Building a superpotential for a Cornell potential with a softened coupling for bottom–charm mesons, one function at a time

In the continuum in three dimensions, H = −0.4∇² + V(r), in GeV and GeV⁻¹, for a reduced mass of 1.25, with V(r) = −0.6(1 − e^(−r))/r + 0.16r. Bound the lowest level E with ℓ = 2 and with ℓ = 4 by factorizing H. Errors are relative to the kinetic energy.

Bounds are rounded outwards (lower ones down, upper ones up). Errors come from the printed numbers, unless stated otherwise.

For ℓ = 2 and any φ(r), let A = d/dr − 3/r + φ. On reduced radial functions H = 0.4A†A + L, where L = V + 0.4(φ′ + 6φ/r − φ²), so E ≥ inf L (Barta), as A†A ≥ 0. If the solution of Au = 0 has a finite norm and energy, it gives the upper bound ⟨L⟩. Maximizing inf L is a convex problem. Of 32 candidate terms, each step adds the one that does best and can be rounded and proved in interval arithmetic, with near ties going to the shorter formula. A few of the others, picked by rank, are compared with it, using unrounded and uncertified optima. The tables give each step's bounds, L at a few radii, and the time to round and prove the lower bound. Errors are measured from the middle of the node count's interval.

1. Alone, √r leaves an error of 4.5%. Using √(1 + r) instead would make it 1.8 times as large, and using r e^(−0.2r) instead would make it 2.3 times as large. With φ = 0.5√r, L = −0.6/r + 1.3/√r + 0.06r + 0.6e^(−r)/r ≥ 0.738, tightest at r ≈ 3.4. Here u = r³ exp(−r^(3/2)/3).
2. Adding r/(4 + r²) removes 91% of the error. That gain would be about as large with r/√(100 + r²), under 1% with a constant and under 1% with 1/r. With φ = 0.567√r − 0.586r/(4 + r²), L = −0.6/r + 1.4742/√r + 0.0314044r − 1.6408/(4 + r²) + 0.2658096r^(3/2)/(4 + r²) + 0.6e^(−r)/r + 0.3314416r²/(4 + r²)² ≥ 0.7527, tightest at r ≈ 2.6 and 4.7. Here u = r³ (4 + r²)^(0.293) exp(−0.378r^(3/2)).
3. Adding r/(1 + r²) removes 39% of the error. That gain would be 76% as large with r e^(−r²), 1.3% with 1/(2 + r) and under 1% with 1/r. With φ = 0.56√r − 0.35r/(4 + r²) − 0.154r/(1 + r²), L = −0.6/r + 1.456/√r + 0.03456r − 0.4312/(1 + r²) + 0.068992r^(3/2)/(1 + r²) − 0.98/(4 + r²) + 0.1568r^(3/2)/(4 + r²) + 0.6e^(−r)/r + 0.1137136r²/(1 + r²)² − 0.04312r²/((1 + r²)(4 + r²)) + 0.231r²/(4 + r²)² ≥ 0.75325, tightest at r ≈ 2.1 and 4.2.
4. Adding r/(25 + r²) removes 89% of the error. That gain would be 97% as large with r e^(−r). With φ = 0.589√r − 0.09r/(4 + r²) − 0.2901r/(1 + r²) − 0.79r/(25 + r²), φ′ = 0.2945/√r + 0.09(2 + r)(r − 2)/(4 + r²)² + 0.2901(1 + r)(r − 1)/(1 + r²)² + 0.79(5 + r)(r − 5)/(25 + r²)² and L ≥ 0.754025, tightest at r ≈ 3.4 and 5.4.

A validated node count gives 0.754125593 < E < 0.754125594, with a kinetic energy near 0.358.
step | lower | error | upper | error | L(1) | L(2.5) | L(3.5) | L(4.7) | L(7) | time
1 | 0.738 | 4.5% | 0.75484 | 0.20% | 0.981 | 0.752 | 0.739 | 0.755 | 0.826 | 10 ms
2 | 0.7527 | 0.40% | 0.754160 | 0.0096% | 0.8646 | 0.7527 | 0.7532 | 0.7528 | 0.7591 | 40 ms
3 | 0.75325 | 0.24% | 0.7541330 | 0.0021% | 0.7989 | 0.75359 | 0.75360 | 0.75361 | 0.7653 | 60 ms
4 | 0.754025 | 0.028% | 0.75412628 | 0.00019% | 0.7698 | 0.754089 | 0.754027 | 0.754040 | 0.754508 | 0.1 s

Refitting without one term multiplies the final unrounded error by 160 (√r), 2.9 (r/(4 + r²)), 14 (r/(1 + r²)) and 8.7 (r/(25 + r²)). At step 4 the dual optimum (uncertified), the lowest-energy distribution that these terms can't rule out, puts probabilities 0.14, 0.67 and 0.19 at r ≈ 1.8, 3.4 and 5.4. Its ⟨r⟩ ≈ 3.56 and ⟨V⟩ ≈ 0.395 compare with the true 3.56 and 0.396.

For ℓ = 4, L = V + 0.4(φ′ + 10φ/r − φ²).

1. Alone, √r leaves an error of 3.3%. Using √(1 + r) instead would make it 1.5 times as large, and using r/√(4 + r²) instead would make it 3.1 times as large. With φ = 0.48√r, L = −0.6/r + 2.016/√r + 0.06784r + 0.6e^(−r)/r ≥ 1.121, tightest at r ≈ 5.0. Here u = r⁵ exp(−0.32r^(3/2)).
2. Adding r/(400 + r²) removes 97% of the error. That gain would be 99.6% as large with r e^(−0.0025r²). With φ = 0.27√r + 39.33r/(400 + r²), L = −0.6/r + 1.134/√r + 0.13084r + 173.052/(400 + r²) − 8.49528r^(3/2)/(400 + r²) + 0.6e^(−r)/r − 650.20356r²/(400 + r²)² ≥ 1.13558, tightest at r ≈ 3.9 and 6.4. Here u = r⁵ (400 + r²)^(−19.665) exp(−0.18r^(3/2)).
3. Adding r/√(1 + r²) removes 61% of the error. That gain would be 94% as large with r e^(−0.25r²). With φ = 0.63√r + 2r/(400 + r²) − 0.3735r/√(1 + r²), φ′ = 0.315/√r + 2/(400 + r²) − 4r²/(400 + r²)² − 0.3735/(1 + r²)^(3/2) and L ≥ 1.13587, tightest at r ≈ 5.8.

A validated node count gives 1.136052642 < E < 1.136052643, with a kinetic energy near 0.460.
step | lower | error | upper | error | L(2) | L(3.8) | L(4.9) | L(6.2) | L(8) | time
1 | 1.121 | 3.3% | 1.13683 | 0.17% | 1.302 | 1.138 | 1.122 | 1.134 | 1.181 | 10 ms
2 | 1.13558 | 0.10% | 1.1360558 | 0.00069% | 1.1571 | 1.13561 | 1.13585 | 1.13561 | 1.13807 | 40 ms
3 | 1.13587 | 0.040% | 1.13605307 | 0.000093% | 1.14335 | 1.13598 | 1.13596 | 1.13591 | 1.13732 | 80 ms

At step 3 the dual optimum (uncertified), the lowest-energy distribution that these terms can't rule out, puts probabilities 0.28 and 0.72 at r ≈ 3.29 and 5.68. Its ⟨r⟩ ≈ 5.01 and ⟨V⟩ ≈ 0.677 compare with the true 5.01 and 0.677.

These factorizations alone put the excitation energy between 0.38174 and 0.38203.